Choosing operators to bound an observable: one B–N π bond and two N–H σ bonds of the molecule C=BN

The molecule CH₄BN (SMILES C=BN). Bond lengths in Å: B–N 1.36; N–H6, N–H7 1.01. We keep 6 electrons in 6 delocalized RHF/def2-SVP orbitals, named by their main parts, and freeze the other 16. Filled in the mean field: 1 = σ(N–H6) + σ(N–H7), 2 = σ(N–H6) − σ(N–H7), 3 = π(B–N). Empty: 4 = π*(B–N), 5 = σ*(N–H6) + σ*(N–H7), 6 = σ*(N–H6) − σ*(N–H7).

Let a_p and b_p remove an up and a down electron from orbital p, and E_pq = a_p†a_q + b_p†b_q. Then H = Σ h_pq E_pq + ½ Σ (pq|rs) (E_pq E_rs − δ_qr E_ps) is defined by these rounded integrals, with h_pq = h_qp and (pq|rs) = (qp|rs) = (rs|pq). Any others are set to zero. That can drop small repulsion integrals, apart from their mean field, which we add to h. With that and the rounding, this H is only a model of the active space. Energies are in millihartree.
h11 = −3760, h22 = −3349, h33 = −3058, h44 = −1715, h55 = −2433, h66 = −2441, h15 = −536, h26 = −459, h34 = 530
(11|11) = 702, (11|22) = 602, (11|33) = 534, (11|44) = 325, (11|55) = 598, (11|66) = 567, (22|22) = 596, (22|33) = 510, (22|44) = 333, (22|55) = 533, (22|66) = 566, (33|33) = 582, (33|44) = 394, (33|55) = 465, (33|66) = 493, (44|44) = 470, (44|55) = 294, (44|66) = 321, (55|55) = 558, (55|66) = 528, (66|66) = 574
(12|12) = 143, (13|13) = 58, (14|14) = 17, (15|15) = 126, (16|16) = 50, (23|23) = 23, (24|24) = 5, (25|25) = 65, (26|26) = 131, (34|34) = 76, (35|35) = 26, (36|36) = 14, (45|45) = 10, (46|46) = 4, (56|56) = 120
(11|15) = 133, (11|26) = 63, (11|34) = −129, (22|15) = 74, (22|26) = 79, (22|34) = −103, (33|15) = 121, (33|26) = 123, (33|34) = −106, (44|15) = 54, (44|26) = 71, (44|34) = 23, (55|15) = 84, (55|26) = 27, (55|34) = −105, (66|15) = 63, (66|26) = 75, (66|34) = −102
(12|16) = −21, (12|25) = −46, (12|56) = 112, (13|14) = −30, (13|35) = 32, (13|45) = −21, (14|35) = −18, (14|45) = 12, (15|26) = 92, (15|34) = −51, (16|25) = 51, (16|56) = −41, (23|24) = −9, (23|36) = 14, (23|46) = −7, (24|36) = −6, (24|46) = 4, (25|56) = −64, (26|34) = −36, (35|45) = −15, (36|46) = −7

E₀ is the lowest energy of this finite-basis H for 6 electrons with total spin 0. ⟨H⟩ is linear in the moments γ_pq = ⟨E_pq⟩ and Γ(pq|rs) = ⟨E_pq E_rs⟩ − δ_qr γ_ps, the spin-free one- and two-electron reduced density matrices (RDMs). As H is real, we can take the state to be real, with γ_pq = γ_qp and Γ(pq|rs) = Γ(rs|pq) = Γ(qp|sr). Minimizing ⟨H⟩ over all values of the moments that meet a chosen set of necessary conditions is a semidefinite program, and gives a lower bound (the variational 2-RDM method, or bootstrap).

Our operators are the excitations E_pq, the triplet excitations M_pq = √6 b_p†a_q, the singlet pairs S_pq = b_q a_p + b_p a_q, the triplet pairs T_pq = √6 a_q a_p, the hole pairs S† and T†, and c_p = √2 a_p and c†. The square roots only clear fractions. Averaging a state over all directions of its spin leaves γ and Γ unchanged, so we always do so, for trial states too. Then γ and Γ determine the averages of our operators' products. Normal ordering gives
⟨E_pq†E_rs⟩ = δ_pr γ_qs + Γ(qp|rs)
⟨M_pq†M_rs⟩ = 3δ_pr γ_qs − Γ(qp|rs) − 2Γ(qs|rp)
⟨S_pq†S_rs⟩ = Γ(pr|qs) + Γ(ps|qr)
⟨T_pq†T_rs⟩ = Γ(pr|qs) − Γ(ps|qr)
For holes, add 2δ_pq w_rs + 2δ_rs w_pq − δ_ps w_rq − δ_rq w_ps to each Γ(pq|rs), where w = δ − γ.

The N-representability conditions that we impose are:
- Sum rules, two for the number of electrons and one for the total spin: Σ γ_pp = 6, Σ_r Γ(pq|rr) = 5γ_pq and Σ_r Γ(pr|rq) = −γ_pq.
- Box bounds: 0 ≤ γ_pp ≤ 2, 0 ≤ Γ(pp|qq) ≤ 4, and any other γ is within ±1 and Γ within ±2.
- ⟨A†A⟩ ≥ 0 for each single operator A above.
- The square O†O has ⟨O†O⟩ ≥ 0 for every real combination O of the operators in a chosen basis, so that their moment matrix ⟨A†B⟩ is positive semidefinite. It has a block for each type of operator, and the constant 1 counts as type E. Complete blocks give the P (S, T), Q (S†, T†) and G (E, M) conditions.

This H is small enough to diagonalize, so we do that first. To make a trial state, we take the main kets of the exact lowest state, and optimize and round their amplitudes. This trial state, which we don't normalize, gives an upper bound. In its kets, pq creates the singlet pair a_p†b_q† + a_q†b_p†, and pp creates a_p†b_p†.
ψ = 500|11 22 33⟩ − 35|11 33 66⟩ − 33|11 22 44⟩ − 28|22 33 55⟩ − 19|11 33 55⟩ + 16|12 33 56⟩ + 12|11 22 34⟩ − 10|22 33 66⟩ − 8|11 22 55⟩ + 7|11 26 34⟩ − 7|13 22 45⟩ + 6|15 22 34⟩ − 6|15 26 33⟩ − 4|11 23 46⟩ + 4|33 55 66⟩ + 3|11 44 66⟩ − 3|22 33 44⟩ − |12 44 56⟩ − |15 34 66⟩
Its energy is U ≈ −12362.212, and its correlation energy, counted from its first ket, is 44. The orbitals hold 1.98, 1.98, 1.99, 0.01, 0.02 and 0.02 electrons. By the gap we mean U minus the lower bound, and by a gain or loss a rise or fall of the lower bound. We also solve with complete blocks beforehand, and use that bound and E₀ to judge our progress and decide when to stop.

We want to bound X = Γ(34|34) in the lowest state with this number and spin. It is twice the amplitude for moving a pair between orbitals 3 and 4, and is −0.130 in ψ. That lowest state has ⟨H⟩ ≤ U, so we add that to the conditions, and find the least and the greatest X that they allow. We start from the 111 operators that come nearest to annihilating ψ, add 9 by a greedy search for the energy's bound, and drop 51 that add little to it. That gives this basis:
Block E: all but the constant, E11, E14, E22, E24, E33, E42, E45, E52, E53, E61 and E63
Block M: all but M16, M23, M24, M25, M33, M41, M42, M43, M51, M52, M53, M61, M63, M64 and M65
Block S: S15, S16, S25, S26, S34, S44, S55, S56, S66
Block S†: all but S13†, S14†, S15†, S23†, S24†, S35†, S36†, S45† and S46†
Block T: T26, T34

We first find the interval that complete blocks allow, so that we can stop if ours gets nearly as narrow. At each step we look for single operators or groups of up to three that would rule out the solution at either end, and shortlist them by cheap estimates that use ψ. We try each candidate by solving for both ends again, and keep the one that narrows the interval most per operator. Those that we show or work through are picked afterwards: the winner, the best for each end and for the energy, and a sample that favours the better ones. We give each with the lowest eigenvalue that its block would have at each end's solution, and with what it would gain for the energy's own lower bound. The ends are rounded outwards, and their rises and falls follow from the rounded ends. Choices are made before rounding, and ties or very near ties are broken arbitrarily. Gains, losses and computed bounds follow from the rounded gaps, so a very small gain or loss shows as zero. Moments, matrix entries, weights and other diagnostics are each rounded from unrounded values, so they can disagree in the last digits, or show as zero when small. Numbers are computed in floating point unless they are called proved. Proved bounds are also rounded outwards, and the proof rounds U up. By the minimizer we mean the optimal moments, taken near their analytic centre if they aren't unique.

Step 1. Now −0.485 ≤ X ≤ 0.217, and the gap is 23.78. We try 24 candidates, and show 6.
The solution with the least X has Γ(24|36) = 0.55 (−0.01 in ψ; coefficient −12 in ⟨H⟩, counting every term with this moment) and Γ(34|34) = −0.48 (−0.13 in ψ; coefficient 76 in ⟨H⟩). For A = M26, B = M34 and C = M43,
⟨A†A⟩ = 3γ66 − 2Γ(22|66) − Γ(26|62) = 0.10
⟨A†B⟩ = −2Γ(23|46) − Γ(26|43) = −0.09, ⟨B†B⟩ = 3γ44 − 2Γ(33|44) − Γ(34|43) = 0.30
⟨A†C⟩ = −2Γ(24|36) − Γ(26|34) = −1.16, ⟨B†C⟩ = −3Γ(34|34) = 1.45, ⟨C†C⟩ = 3γ33 − 2Γ(33|44) − Γ(34|43) = 5.51
So O = A − 0.8B + 0.4C has ⟨O†O⟩ = −0.54, against 0.73 in ψ.
add | eigenvalue at the least X | at the greatest | rise of the least X | fall of the greatest | gain for the energy
E22, E33 | −0.048 | −0.038 | 0.031 | 0.029 | 2.27
E24 | −0.014 | −0.000072 | 0.000 | 0.000 | 0.01
M43 | −0.55 | −0.21 | 0.047 | 0.053 | 3.73
S12 | −0.019 | −0.015 | 0.005 | 0.007 | 0.31
S13†, S45† | −0.067 | −0.10 | 0.023 | 0.059 | 4.69
T23†, T36†, T46† | −0.033 | 0.013 | 0.001 | 0.000 | 0.00
We keep M43, which moves an electron from π(B–N) to π*(B–N) and flips its spin.

Step 2. Now −0.438 ≤ X ≤ 0.164, and the gap is 20.05. We try 22 candidates, and show 9.
The solution with the least X has Γ(34|34) = −0.44 (−0.13 in ψ; coefficient 76 in ⟨H⟩), Γ(33|33) = 1.88 and Γ(44|44) = 0.040. For O = S44 + 0.2 S33,
⟨O†O⟩ = 2Γ(44|44) + 0.08Γ(33|33) + 0.8Γ(34|34) = 0.080 + 0.150 − 0.352 = −0.122, against 0.072 in ψ.
add | at the least | at the greatest | rise | fall | energy
E11, E33 | −0.057 | −0.030 | 0.045 | 0.029 | 3.53
E14 | −0.0026 | −0.011 | 0.000 | 0.000 | 0.01
E22, E33 | −0.062 | −0.028 | 0.037 | 0.017 | 1.61
E33 | −0.010 | −0.0029 | 0.002 | 0.001 | 0.45
M51 | −0.10 | −0.083 | 0.023 | 0.019 | 3.37
M53 | −0.033 | −0.056 | 0.005 | 0.008 | 1.13
S12 | −0.022 | −0.0080 | 0.008 | 0.001 | 0.17
S33 | −0.13 | −0.044 | 0.035 | 0.014 | 0.81
S13†, S14†, S45† | −0.035 | −0.058 | 0.017 | 0.031 | 3.28
We keep S33, which takes a singlet pair from π(B–N).

Step 3. Now −0.403 ≤ X ≤ 0.150, and the gap is 19.24. We try 23 candidates, and show 9.
The solution with the greatest X has Γ(15|34) = 0.16 (0.07 in ψ; coefficient −102 in ⟨H⟩) and Γ(14|35) = 0.17 (0.00 in ψ; coefficient −36 in ⟨H⟩). For A = M35 and B = M41,
⟨A†A⟩ = 3γ55 − 2Γ(33|55) − Γ(35|53) = 0.012
⟨A†B⟩ = −Γ(14|35) − 2Γ(15|34) = −0.50, ⟨B†B⟩ = 3γ11 − 2Γ(11|44) − Γ(14|41) = 5.86
So O = A + 0.1B has ⟨O†O⟩ = −0.029, against 0.034 in ψ.
add | at the least | at the greatest | rise | fall | energy
E11, E22 | −0.059 | −0.037 | 0.024 | 0.016 | 2.30
E45 | −0.018 | −0.0069 | 0.004 | 0.001 | 0.60
E53 | −0.0083 | −0.0055 | 0.004 | 0.002 | 0.56
M23 | −0.00026 | −0.013 | 0.000 | 0.002 | 0.02
M41 | −0.018 | −0.042 | 0.001 | 0.006 | 0.84
M42 | −0.0017 | −0.012 | 0.000 | 0.002 | 0.05
M51 | −0.10 | −0.085 | 0.024 | 0.019 | 3.72
S11 | −0.034 | −0.033 | 0.004 | 0.008 | 0.90
S13†, S45† | −0.028 | −0.056 | 0.016 | 0.026 | 3.93
We keep M51.

Step 4. Now −0.379 ≤ X ≤ 0.131, and the gap is 15.52. We try 26 candidates, and show 10.
The solution with the greatest X has Γ(11|55) = 0.004 (0.015 in ψ) and γ55 = 0.027 (0.018 in ψ). For A = S15†, B = S26† and C = S33†,
⟨A†A⟩ = 2 − γ11 − γ55 + Γ(11|55) + Γ(15|51) = 0.0084
⟨A†B⟩ = Γ(12|56) + Γ(16|52) = −0.0083, ⟨B†B⟩ = 2 − γ22 − γ66 + Γ(22|66) + Γ(26|62) = 0.0085
⟨A†C⟩ = 2Γ(13|53) = −0.0131, ⟨B†C⟩ = 2Γ(23|63) = 0.000, ⟨C†C⟩ = 4 − 4γ33 + 2Γ(33|33) = 0.039
So O = A + 0.8B + 0.3C has ⟨O†O⟩ = −0.0038, against 0.0087 in ψ.
add | at the least | at the greatest | rise | fall | energy
E11, E22 | −0.044 | −0.031 | 0.030 | 0.016 | 2.27
E11, E33 | −0.032 | −0.023 | 0.036 | 0.025 | 3.43
E14 | −0.012 | −0.0017 | 0.002 | 0.000 | 0.08
E22, E33 | −0.029 | −0.024 | 0.028 | 0.016 | 2.20
M53 | −0.019 | −0.046 | 0.003 | 0.009 | 1.19
S11, S22 | −0.057 | −0.060 | 0.013 | 0.027 | 1.97
S12 | −0.0075 | −0.0075 | 0.002 | 0.003 | 0.39
S13†, S45† | −0.013 | −0.045 | 0.007 | 0.021 | 1.77
S15† | −0.0055 | −0.0091 | 0.002 | 0.003 | 0.23
T15 | −0.024 | −0.010 | 0.006 | 0.005 | 0.63
We keep E11 and E33.

Step 5. Now −0.343 ≤ X ≤ 0.106, and the gap is 12.09. We try 20 candidates, and show 8.
The solution with the greatest X has Γ(11|66) = 0.046 (0.028 in ψ) and Γ(22|66) = 0.002 (0.009 in ψ). For A = E66, B = E11 and C = E22,
⟨A†A⟩ = γ66 + Γ(66|66) = 0.026
⟨A†B⟩ = Γ(11|66) = 0.046, ⟨B†B⟩ = γ11 + Γ(11|11) = 3.946
⟨A†C⟩ = Γ(22|66) = 0.002, ⟨B†C⟩ = Γ(11|22) = 3.920, ⟨C†C⟩ = γ22 + Γ(22|22) = 3.943
So O = A − 0.7B + 0.7C has ⟨O†O⟩ = −0.012, against 0.023 in ψ.
add | at the least | at the greatest | rise | fall | energy
E22 | −0.019 | −0.022 | 0.010 | 0.015 | 0.71
1 | −0.0027 | −0.0041 | 0.010 | 0.015 | 0.71
E24 | −0.00015 | −0.0034 | 0.000 | 0.001 | 0.03
E52 | −0.0065 | −0.0089 | 0.009 | 0.013 | 1.19
E53 | −0.0073 | −0.0094 | 0.004 | 0.005 | 1.28
M16, M52, M61 | −0.022 | −0.023 | 0.003 | 0.004 | 0.32
M41 | −0.0040 | −0.019 | 0.001 | 0.003 | 0.20
S11 | −0.015 | −0.024 | 0.002 | 0.006 | 0.56
We keep E22, which counts the electrons in σ(N–H6) − σ(N–H7).

Step 6. Now −0.333 ≤ X ≤ 0.091, and the gap is 11.38. We try 23 candidates, and show 7.
The solution with the greatest X has Γ(25|52) = −0.023 (−0.014 in ψ; coefficient 65 in ⟨H⟩), Γ(25|25) = −0.132 (−0.07 in ψ; coefficient 65 in ⟨H⟩), γ22 = 1.98 and γ55 = 0.024. For O = E25 + 0.07 E52,
⟨O†O⟩ = [γ55 + Γ(25|52)] + 0.0049[γ22 + Γ(25|52)] + 0.14Γ(25|25) = 0.0010 + 0.0096 − 0.0185 = −0.0079, against 0.0030 in ψ.
add | at the least | at the greatest | rise | fall | energy
E24 | −0.00054 | −0.0025 | 0.000 | 0.001 | 0.02
E52 | −0.0088 | −0.010 | 0.012 | 0.014 | 1.52
E61 | −0.0051 | −0.0054 | 0.006 | 0.006 | 0.80
M63 | −0.0019 | 0 | 0.000 | 0.000 | 0.00
S11, S22 | −0.037 | −0.042 | 0.006 | 0.008 | 1.25
S13†, S45† | −0.0082 | −0.032 | 0.003 | 0.018 | 1.23
S15† | −0.0028 | −0.0091 | 0.000 | 0.002 | 0.09
We keep E52.

Step 7. Now −0.321 ≤ X ≤ 0.077, and the gap is 9.86. We try 24 candidates, and show 10.
The solution with the greatest X has Γ(14|14) = −0.110 (−0.01 in ψ; coefficient 17 in ⟨H⟩), Γ(46|46) = −0.007 (0.000 in ψ; coefficient 4 in ⟨H⟩), Γ(16|16) = −0.10 (−0.04 in ψ; coefficient 50 in ⟨H⟩), Γ(11|11) = 1.97, Γ(44|44) = 0.007 and Γ(66|66) = 0.012. For O = S44 + 0.8 S66 + 0.1 S11,
⟨O†O⟩ = 2Γ(44|44) + 1.28Γ(66|66) + 0.02Γ(11|11) + 3.2Γ(46|46) + 0.4Γ(14|14) + 0.32Γ(16|16) = 0.014 + 0.015 + 0.039 − 0.022 − 0.044 − 0.032 = −0.030, against 0.054 in ψ.
add | at the least | at the greatest | rise | fall | energy
E53 | −0.0076 | −0.010 | 0.006 | 0.008 | 1.23
E61 | −0.0060 | −0.0063 | 0.009 | 0.009 | 0.99
E63 | −0.0011 | −0.0012 | 0.000 | 0.001 | 0.05
M41 | −0.0031 | −0.034 | 0.000 | 0.005 | 0.18
M53 | −0.010 | −0.046 | 0.000 | 0.010 | 0.59
S11 | −0.012 | −0.028 | 0.001 | 0.003 | 0.51
S11, S22 | −0.022 | −0.037 | 0.004 | 0.007 | 0.80
S22 | −0.0037 | −0.0070 | 0.000 | 0.001 | 0.08
S13†, S45† | −0.0085 | −0.035 | 0.005 | 0.025 | 1.23
S15† | −0.0040 | −0.0068 | 0.001 | 0.002 | 0.19
We keep E61.

Step 8. Now −0.312 ≤ X ≤ 0.068, and the gap is 8.87. We try 22 candidates, and show 6.
The solution with the greatest X has Γ(35|35) = −0.14 (−0.03 in ψ; coefficient 26 in ⟨H⟩). For A = M35, B = M53 and C = M41,
⟨A†A⟩ = 3γ55 − 2Γ(33|55) − Γ(35|53) = 0.011
⟨A†B⟩ = −3Γ(35|35) = 0.42, ⟨B†B⟩ = 3γ33 − 2Γ(33|55) − Γ(35|53) = 5.90
⟨A†C⟩ = −Γ(14|35) − 2Γ(15|34) = −0.39, ⟨B†C⟩ = −2Γ(13|54) − Γ(14|53) = −0.01, ⟨C†C⟩ = 3γ11 − 2Γ(11|44) − Γ(14|41) = 5.91
So O = A − 0.1B + 0.07C has ⟨O†O⟩ = −0.040, against 0.054 in ψ.
add | at the least | at the greatest | rise | fall | energy
E24 | −0.000048 | −0.0018 | 0.000 | 0.001 | 0.03
E53 | −0.0071 | −0.0088 | 0.006 | 0.008 | 1.12
M41, M53 | −0.019 | −0.089 | 0.002 | 0.027 | 0.99
M63 | −0.0025 | 0 | 0.000 | 0.000 | 0.00
S13, S45 | 0 | −0.029 | 0.000 | 0.011 | 0.14
S22 | −0.0028 | −0.0058 | 0.000 | 0.001 | 0.08
We keep M41 and M53.

Step 9. Now −0.310 ≤ X ≤ 0.041, and the gap is 7.88. We try 23 candidates, and show 7.
The solution with the least X has γ44 = 0.06 (0.01 in ψ). For A = T15†, B = T34† and C = T26†,
⟨A†A⟩ = 6 − 3γ11 − 3γ55 + Γ(11|55) − Γ(15|51) = 0.006
⟨A†B⟩ = Γ(13|54) − Γ(14|53) = 0.022, ⟨B†B⟩ = 6 − 3γ33 − 3γ44 + Γ(33|44) − Γ(34|43) = 0.004
⟨A†C⟩ = Γ(12|56) − Γ(16|52) = −0.013, ⟨B†C⟩ = Γ(23|64) − Γ(24|63) = 0.003, ⟨C†C⟩ = 6 − 3γ22 − 3γ66 + Γ(22|66) − Γ(26|62) = 0.00
So O = A − 0.9B + 0.6C has ⟨O†O⟩ = −0.049, against 0.0012 in ψ.
add | at the least | at the greatest | rise | fall | energy
E53 | −0.0047 | −0.0021 | 0.004 | 0.002 | 0.45
M24, M63 | −0.0060 | −0.019 | 0.001 | 0.002 | 0.10
M42 | −0.0030 | −0.00024 | 0.000 | 0.000 | 0.01
M65 | −0.0088 | −0.0086 | 0.006 | 0.006 | 0.59
S11, S22 | −0.019 | −0.026 | 0.004 | 0.006 | 0.62
T15 | −0.022 | −0.013 | 0.007 | 0.006 | 0.70
T15†, T26†, T34† | −0.022 | −0.013 | 0.007 | 0.007 | 0.50
We keep T15.

Step 10. Now −0.303 ≤ X ≤ 0.035, and the gap is 7.18. We try 20 candidates, and show 8.
The solution with the greatest X has Γ(36|36) = −0.101 (0.00 in ψ; coefficient 14 in ⟨H⟩), Γ(66|66) = 0.0059 (0.011 in ψ), Γ(16|16) = −0.084 (−0.04 in ψ; coefficient 50 in ⟨H⟩), Γ(11|11) = 1.98, Γ(13|13) = 0.01 and Γ(33|33) = 1.99. For O = S66 + 0.05 S33 + 0.04 S11,
⟨O†O⟩ = 2Γ(66|66) + 0.005Γ(33|33) + 0.0032Γ(11|11) + 0.2Γ(36|36) + 0.16Γ(16|16) + 0.008Γ(13|13) = 0.0118 + 0.0100 + 0.0063 − 0.0202 − 0.0134 + 0.0001 = −0.0054, against 0.031 in ψ.
add | at the least | at the greatest | rise | fall | energy
M16 | −0.00014 | −0.00086 | 0.000 | 0.001 | 0.00
M25 | −0.00020 | −0.00026 | 0.000 | 0.001 | 0.01
M42 | −0.0028 | −0.00060 | 0.000 | 0.000 | 0.00
M63 | −0.0037 | −0.012 | 0.000 | 0.001 | 0.02
S11 | −0.012 | −0.014 | 0.002 | 0.004 | 0.43
S11, S22 | −0.035 | −0.041 | 0.013 | 0.020 | 1.25
S22 | −0.019 | −0.025 | 0.005 | 0.009 | 0.51
S15† | −0.0036 | −0.0026 | 0.002 | 0.002 | 0.15
We keep S11 and S22.

Step 11. Now −0.290 ≤ X ≤ 0.015, and the gap is 5.93. We try 21 candidates, and show 9.
The solution with the greatest X has Γ(14|35) = 0.08 (0.00 in ψ; coefficient −36 in ⟨H⟩) and γ44 = 0.008 (0.013 in ψ). For A = E14, B = E35 and C = E53,
⟨A†A⟩ = γ44 + Γ(14|41) = 0
⟨A†B⟩ = Γ(14|53) = 0.0028, ⟨B†B⟩ = γ55 + Γ(35|53) = 0.003
⟨A†C⟩ = Γ(14|35) = 0.08, ⟨B†C⟩ = Γ(35|35) = −0.05, ⟨C†C⟩ = γ33 + Γ(35|53) = 1.97
So O = A − 0.6B − 0.05C has ⟨O†O⟩ = −0.0084, against 0.0031 in ψ.
add | at the least | at the greatest | rise | fall | energy
E14 | −0.0032 | −0.0038 | 0.001 | 0.004 | 0.32
E14, E53 | −0.0088 | −0.0080 | 0.010 | 0.010 | 0.89
E45 | −0.0077 | −0.00089 | 0.006 | 0.000 | 0.06
E53 | −0.0043 | −0.0014 | 0.004 | 0.001 | 0.41
M23 | −0.00039 | 0 | 0.000 | 0.000 | 0.00
M25, M52, M61 | −0.0069 | −0.0092 | 0.001 | 0.001 | 0.08
M64 | −0.00016 | 0 | 0.000 | 0.000 | 0.00
S13†, S45† | −0.0048 | −0.010 | 0.002 | 0.006 | 0.09
T15†, T26† | −0.0023 | −0.0054 | 0.002 | 0.006 | 0.12
We keep E14 and E53.

Step 12. Now −0.280 ≤ X ≤ 0.005, and the gap is 5.04. We try 19 candidates, and show 8.
The solution with the greatest X has Γ(22|55) = 0.0259 (0.0233 in ψ) and Γ(25|25) = −0.089 (−0.074 in ψ; coefficient 65 in ⟨H⟩). For A = M25, B = M52 and C = M61,
⟨A†A⟩ = 3γ55 − 2Γ(22|55) − Γ(25|52) = 0.0211
⟨A†B⟩ = −3Γ(25|25) = 0.267, ⟨B†B⟩ = 3γ22 − 2Γ(22|55) − Γ(25|52) = 5.90
⟨A†C⟩ = −2Γ(15|26) − Γ(16|25) = 0.316, ⟨B†C⟩ = −2Γ(12|56) − Γ(16|52) = 0.01, ⟨C†C⟩ = 3γ11 − 2Γ(11|66) − Γ(16|61) = 5.91
So O = A − 0.05B − 0.05C has ⟨O†O⟩ = −0.0076, against 0.0015 in ψ.
add | at the least | at the greatest | rise | fall | energy
E45 | −0.0080 | −0.0019 | 0.004 | 0.001 | 0.09
M25, M52, M61 | −0.0056 | −0.0087 | 0.001 | 0.001 | 0.06
M52 | −0.000028 | −0.00011 | 0.000 | 0.000 | 0.00
M64 | −0.000037 | 0 | 0.000 | 0.000 | 0.00
M65 | −0.0050 | −0.0068 | 0.003 | 0.005 | 0.25
S15† | −0.0022 | −0.0020 | 0.001 | 0.001 | 0.08
T15†, T26† | −0.0019 | −0.0032 | 0.001 | 0.002 | 0.05
T23†, T46† | 0.016 | −0.0023 | 0.000 | 0.000 | 0.00
We keep M65.

We have added 16 operators. We stop here to keep the program small. A greedy search for the energy's bound, in which we allow larger groups, would have added the constant, E11, E14, E33, E52, E53, E61, M43, M51, M53, M65, S11, S12, S22, S33 and T15 instead.
basis | least X | greatest X | energy's gap
chosen for X | −0.277 | 0.000 | 4.79
chosen for the energy | −0.267 | −0.008 | 4.11
complete | −0.254 | −0.029 | 3.46

For a proof, we bound H + fX from below with our basis, where 1/|f| is about the multiplier of the energy condition at each end. The certificates, rounded to rational numbers and verified in exact arithmetic, prove that in every state with this number and spin:
⟨H⟩ + 75X ≥ −12382.98, so ⟨H⟩ ≤ −12362.21 gives X ≥ −0.277.
⟨H⟩ − 58X ≥ −12362.21, so ⟨H⟩ ≤ −12362.21 gives X ≤ 0.000.
So we have proved −0.277 ≤ X ≤ 0.000 in the lowest state of this H with this number and spin. The exact state from our earlier diagonalization has X ≈ −0.135.